Ground state of 3 logarithmic charges on the interval (−2, 3) beside 3 fixed charges

3 classical unit charges move on the interval (−2, 3), with the pair energy −ln|x − x′|. Each also has the energy U(x) = −5 ln|x + 2| − (3/2) ln|x| − 3 ln|x − 3|, from a charge 5 fixed at −2, a charge 3/2 fixed at 0 and a charge 3 fixed at 3. Find the lowest energy E₀, and how many charges lie on each side of 0.

Bounds, including the cost of any other n, are rounded outwards (lower ones down, upper ones up). Gaps come from the printed bounds.

With the order fixed, and the number n of charges left of 0, every term is convex, so the energy lies above its tangent plane and a stationary point is that sector's minimum. Following Stieltjes, let y = Π(x − x_i). The force on x_i from the other mobile charges is y″/(2y′), and must equal U′ = −5/(x + 2) − (3/2)/x − 3/(x − 3). So (x³ − x² − 6x)y″ + (19x² − 21x − 18)y′ vanishes at all 3 zeros of y, and is a multiple of y. The leading power fixes the factor as 63x + λ, with λ still free.

Moving 63xy to the left leaves a tridiagonal eigenvalue problem for λ:
1 ↦ −63x
x ↦ −44x² − 21x − 18
x² ↦ −23x³ − 44x² − 48x
x³ ↦ −69x³ − 90x²
The leading minors of λ minus this matrix, by the three-term recursion, are
λ
λ² + 21λ − 1134
λ³ + 65λ² − 2322λ − 49896
λ⁴ + 134λ³ + 93λ² − 253584λ − 1095444

The last has 4 real roots. Each gives a y with a different n, as isolating its zeros in interval arithmetic shows, so every sector is covered. Σx and E use the unrounded zeros.
λ | Σx | zeros | n | E, at least
−114.611 | −1.983 | −1.091, −0.634, −0.258 | 3 | −10.9692
−54.963 | 0.61 | −0.925, −0.402, 1.937 | 2 | −18.2769
−4.355 | 2.811 | −0.692, 1.355, 2.147 | 1 | −22.0177
39.929 | 4.736 | 0.867, 1.606, 2.263 | 0 | −22.615477
Each sector attains its E, so −22.615477 ≤ E₀ ≤ −22.615476, with n = 0. Any other n costs at least 0.59 more. For n = 0, y ≈ x³ − 4.736x² + 6.989x − 3.150.

Cluster bounds, for comparison. Averaging over all subsets of m charges, E is 6/(m(m − 1)) times the mean energy of a subset in the weaker field tU, with t = (m − 1)/2. The same equation gives a subset's minimum. The last column is the gap per pair, relative to the unit coupling.
m | t | best positions | minimum | factor | lower bound | gap
2 | 1/2 | 0.988, 2.165 | −7.81474 | 3 | −23.445 | 28%